Bound states of a network with seven attractive vertices and two leads

The wires are AB, AC, AI, BE, CD, DE, DL, EF, FG, FI, GH, HJ, HK of length 1; FL, JL of length 2. Half-infinite leads start at J and L. A continuous ψ has the energy ∫ψ′² + Σαψ(vertex)², with α = −1 at E, F, G, I and L; α = −1/2 at C and H; α = 0 at A, D and K; α = 1 at J; α = 2 at B. Count the levels λ = −κ² below the continuum, and bound them.

Bounds on λ and κ are rounded outwards (lower ones down, upper ones up), and for the supersolution κ coth κℓ is rounded down and κ/sinh κℓ up. Percentages and factors come from the printed bounds, and are rounded up.

For given vertex values, named after the vertices, the least energy is approached with ψ linear on the wires and nearly constant on the leads:

3A² + 4B² + 3C²/2 + 3D² + 2E² + 5F²/2 + G² + 5H²/2 + I² + 5J²/2 + K² + L² − 2AB − 2AC − 2AI − 2BE − 2CD − 2DE − 2DL − 2EF − 2FG − 2FI − FL − 2GH − 2HJ − 2HK − JL
= (K − H)² + 4(B − A/4 − E/4)² + (3/2)(C − 2A/3 − 2D/3)² + (G − F − H)² + (1/2)(H − 2F − 2J)² + (I − A − F)² + (1/2)(J − 4F − L)² + (1/2)(L − 2D − 5F)² + (13/12)(A − 8D/13 − 3E/13 − 12F/13)² − (1/13)(D + 15E + 73F)² + 19(E + 83F/19)² + (464/19)F².

With one negative square, there is exactly one negative level.

Cutting every wire at its midpoint lowers all levels, and forcing ψ = 0 at a vertex's neighbours raises the lowest. Either way, each attractive vertex is left at the centre of a star, whose κ solves one equation.

vertex | cut star | pinned star
C | κ[2 tanh(κ/2)] = 1/2, κ ≤ 0.723 | unbound: Σ1/ℓ = 2 ≥ 1/2
E | κ[3 tanh(κ/2)] = 1, κ ≤ 0.84 | unbound: Σ1/ℓ = 3 ≥ 1
F | κ[3 tanh(κ/2) + tanh(κ)] = 1, κ ≤ 0.656 | unbound: Σ1/ℓ = 7/2 ≥ 1
G, I | κ[2 tanh(κ/2)] = 1, κ ≤ 1.044 | unbound: Σ1/ℓ = 2 ≥ 1
H | κ[3 tanh(κ/2)] = 1/2, κ ≤ 0.586 | unbound: Σ1/ℓ = 3 ≥ 1/2
L | κ[1 + tanh(κ/2) + 2 tanh(κ)] = 1, κ ≤ 0.474 | unbound: Σ1/ℓ = 2 ≥ 1

So λ₁ ≥ −1.09. No pinned star binds, though the network does.

For given vertex values, the least energy plus κ²∫ψ² is a quadratic form. Its matrix Q has the diagonal α + κ×(leads) + Σκ coth κℓ and the off-diagonals −κ/sinh κℓ. At κ = 0.63, (κ coth κℓ, κ/sinh κℓ) is (1.128, 0.937) for ℓ = 1; (0.740, 0.389) for ℓ = 2. Rounded down and applied to (23, 12, 23, 19, 28, 40, 50, 27, 47, 10, 23, 17), Q gives

A: 3.384×23 − 0.937×(12 + 23 + 47) = 0.998
B: 4.256×12 − 0.937×(23 + 28) = 3.285
C: 1.756×23 − 0.937×(23 + 19) = 1.034
D: 3.384×19 − 0.937×(23 + 28 + 17) = 0.58
E: 2.384×28 − 0.937×(12 + 19 + 40) = 0.225
F: 3.124×40 − 0.937×(28 + 50 + 47) − 0.389×17 = 1.222
G: 1.256×50 − 0.937×(40 + 27) = 0.021
H: 2.884×27 − 0.937×(50 + 10 + 23) = 0.097
I: 1.256×47 − 0.937×(23 + 40) = 0.001
J: 3.498×10 − 0.937×27 − 0.389×17 = 3.068
K: 1.128×23 − 0.937×27 = 0.645
L: 2.238×17 − 0.937×19 − 0.389×(40 + 10) = 0.793

Such a positive vector with no negative row (a supersolution) makes Q positive semidefinite, so λ₁ ≥ −0.3969. In general Q has one negative pivot for each level below −κ². Take the pivots from A to L.

At κ = 0.616 they are 3.37, 3.98, 1.47, 2.77, 1.80, 2.61, 0.909, 1.90, 0.281, 2.88, 0.416, 0.047, and at 0.615 the negative one is L's −0.0080, so −0.3795 ≤ λ₁ ≤ −0.3782.

Against that upper bound, κ² of the deepest cut star overstates the binding energy by at most a factor of 2.9, and the supersolution, with κ set just above the numerical ground state's, overstates it by at most 5.0%.

With R the inverse of the zero-energy form's matrix, changing one α by −1/Rᵥᵥ makes that form singular, and a level passes through zero.

vertex | α | Rᵥᵥ | the count becomes
A | 0 | 539/464 | 2 for α < −464/539 ≈ −0.861
B | 2 | 195/464 | 2 for α < −74/195 ≈ −0.379
C | −1/2 | 251/116 | 2 for α < −483/502 ≈ −0.962
D | 0 | 131/116 | 2 for α < −116/131 ≈ −0.885
E | −1 | 387/464 | 2 for α < −851/387 ≈ −2.20
F | −1 | 19/464 | 2 for α < −483/19 ≈ −25.4
G | −1 | 3.713 | 2 for α < about −1.27
H | −1/2 | 101/29 | 2 for α < −159/202 ≈ −0.787
I | −1 | 211/116 | 2 for α < −327/211 ≈ −1.55
J | 1 | 379/464 | 2 for α < −85/379 ≈ −0.224
K | 0 | 130/29 | 2 for α < −29/130 ≈ −0.223
L | −1 | 659/464 | 2 for α < about −1.70